Second-order bounds on the N1–N2 midpoint density in hydrazine

Hydrazine, H₄N₂, has the SMILES NN, whose order numbers its heavy atoms. The conformer taken has these (x, y, z) in Å and their images under x → −x and (y, z) → (−y, −z): N1 (0, −0.10, −0.74), H on N1 (0.80, 0.46, −1.05). Ĥ is the Coulomb Hamiltonian of 10 electrons (8 more are frozen) in 8 orbitals: 1au² 3ag² 1bg² 3bu² 4ag² of Hartree–Fock (RHF) in cc-pVDZ, and the span of their 3 most occupied MP2 natural virtuals. Its rounded integrals define a finite-basis problem, not the continuum one. Energies are in Eh, with totals counted from E(RHF) = −111.180 Eh. The Fock levels are 1au −0.684 (39% on H), 3ag −0.571, 1bg −0.556 (47% on H), 3bu −0.536, 4ag −0.360, 4bu 0.545, 2bg 0.679 (53% on H) and 2au 0.687 (61% on H). Percentages are uncertified weights of orbitals on atoms (all H together) and, below, of vectors in excitations i → a of the RHF determinant (only the largest are listed).

ψ is the lowest of 312 ¹Ag states (in C₂h), and A is the N1–N2 midpoint density, the density of all electrons halfway between those nuclei (in a₀⁻³). Operators are projected on these states. Enclose ⟨A⟩ in ψ with a width quadratic in the error of the trial states φ: configuration interaction truncated by excitation rank. A sharp floor under the second level may be used. Bounds are rounded outwards. Widths are taken from the printed bounds; other table entries, intermediate steps and diagnostics use unrounded values.

As exceptions, shares of the width and ratios quoted in the text come from the printed numbers. The bound s on the sine of φ's angle to ψ is rounded up.

The one-electron matrix of A has the rounded eigenvalues 0 (×7), 0.0867, and the frozen electrons add 0.1033. Filling the unrounded ones from either end with 5 pairs gives A₋ = 0.103 ≤ A ≤ A₊ = 0.277. The second ¹Ag level (91% 3bu → 4bu), rounded down, is β = 0.549. A verified Cholesky factorization of Ĥ − β plus a rank-one term proves that only ψ lies below it (this step needs the whole matrix, and is not timed below). Let E and a be the means in φ, r = (Ĥ − E)φ, σ = ‖r‖ and f = (A − a)φ. By Temple and Eckart, the sine of φ's angle to ψ is at most s = σ/√(σ² + (β − E)²).

For x ⊥ φ, subtracting [Ĥ, |x⟩⟨φ| − |φ⟩⟨x|] from A leaves ⟨A⟩ unchanged since ψ is an eigenstate (the hypervirial theorem). In φ, the mean becomes a′ = a − 2⟨r, x⟩ and the spread ρ = ‖f − Kx‖, where K is Ĥ − E projected off φ. Splitting ψ along and across φ then puts ⟨A⟩ between a′ ∓ 2sρ + s²(A∓ − a′ ∓ 2σ‖x‖), and solving Kx ≈ f removes the term linear in s.

CISDT has E = −0.0547 and σ = 0.05877, so s = 0.05877/√(0.05877² + 0.6037²) ≈ 0.0969. It has a = 0.27463, ‖f‖ = 0.01804 and ⟨r, f⟩ = 0. On f, K has mean 1.6286 and root mean square 1.6758, so the best multiple is x = (1.6286/1.6758²) f = 0.580 f, with ρ = 0.01804×√(1 − (1.6286/1.6758)²) ≈ 0.00425. With x minimizing ρ among m vectors f, Kf, …:
m | ms | ρ | ‖x‖ | a′ | 2sρ | lower | upper
0 | – | 0.0180 | 0 | 0.27463 | 0.00350 | 0.2695 | A₊
1 | 0.7 | 0.00425 | 0.0105 | 0.27463 | 0.000824 | 0.2721 | 0.2755
2 | 2 | 0.00158 | 0.0115 | 0.27454 | 0.000307 | 0.2726 | 0.2749
4 | 3 | 0.000344 | 0.0118 | 0.27456 | 6.66×10⁻⁵ | 0.2728 | 0.2747
8 | 5 | 2.97×10⁻⁵ | 0.0119 | 0.27456 | 5.75×10⁻⁶ | 0.2729 | 0.2747

At m = 4 the bounds are 0.27456 − 6.66×10⁻⁵ − 0.00939×(0.1716 + 0.0014) and 0.27456 + 6.66×10⁻⁵ + 0.00939×(0.0024 + 0.0014). The two terms in ρ are then 7.0% of the width. The last x is 65% 3ag² → 4bu² and 25% 3ag 4ag → 4bu², and its largest contributions to a′ − a are −2.3×10⁻⁵ (1au 3ag² 1bg → 4bu² 2bg 2au), −7.9×10⁻⁶ (1au² 3ag² → 4bu² 2bg²) and −7.4×10⁻⁶ (3ag² 1bg² → 4bu² 2au²).

Diagonalization gives 0.274520, from which these errors are counted. Each row uses the first m within 15% of its best width, and the last column divides its width by 0.00228, the distance from RHF's 0.27680 to the uncertified true 0.27452 (A₋ or A₊ marks a bound no better than that):
φ | dimension | σ | s | error of a | of the last a′ | width at m = 0 | m used | lower | upper | relative width
RHF | 1 | 0.316 | 0.500 | 0.0023 | 0.0023 | 0.044 | 0 | 0.233 | A₊ | 19
CISD | 40 | 0.0632 | 0.105 | 0.00014 | 4.6×10⁻⁵ | 0.0080 | 4 | 0.2726 | 0.2747 | 0.92
CISDT | 121 | 0.0588 | 0.0969 | 0.00011 | 3.9×10⁻⁵ | 0.0075 | 4 | 0.2728 | 0.2747 | 0.83
CISDTQ | 241 | 0.00552 | 0.00913 | 9.8×10⁻⁷ | 1.8×10⁻⁷ | 0.00070 | 8 | 0.274505 | 0.274521 | 0.0070
CISDTQ5 | 295 | 0.00496 | 0.00820 | 7.9×10⁻⁷ | 1.6×10⁻⁷ | 0.00063 | 8 | 0.274507 | 0.274521 | 0.0061

For RHF the commutator gains less than 15%. From CISD to CISDTQ5, s falls 13-fold, the plain width 13-fold and the corrected one 150-fold. The RHF value, 0.2767983, is first excluded by CISD, and CISDTQ5 proves that correlation in this space lowers ⟨A⟩ by 0.002277 to 0.002292 a₀⁻³. Of the uncertified shift, −0.00228, changes of occupation (chiefly 3ag −0.023, 1bg −0.015, 4bu +0.030, 2bg +0.018 and 2au +0.016) supply −0.00194. The other −0.00034 is off-diagonal, A_pq times the density matrix, with its largest term from 3ag–4ag (2×0.0202×(−0.00847) ≈ −0.00034).

Changing N1–N2 from 1.49 Å (moving its two sides rigidly), with new orbitals, CISDTQ5 gives:
N1–N2 | RHF | range | s | m | ρ | a′ | lower | upper
1.30 Å | 0.4243 | [0.202, 0.425] | 0.0046 | 8 | 7.7×10⁻⁶ | 0.4229500 | 0.4229454 | 0.4229501
1.60 Å | 0.2189 | [0.07, 0.219] | 0.012 | 8 | 4.9×10⁻⁵ | 0.216111 | 0.216090 | 0.216113
1.80 Å | 0.1415 | [0.033, 0.142] | 0.022 | 16 | 2.5×10⁻⁷ | 0.137627 | 0.137580 | 0.137629

So ⟨A⟩ falls at each step from 1.30 Å to 1.80 Å.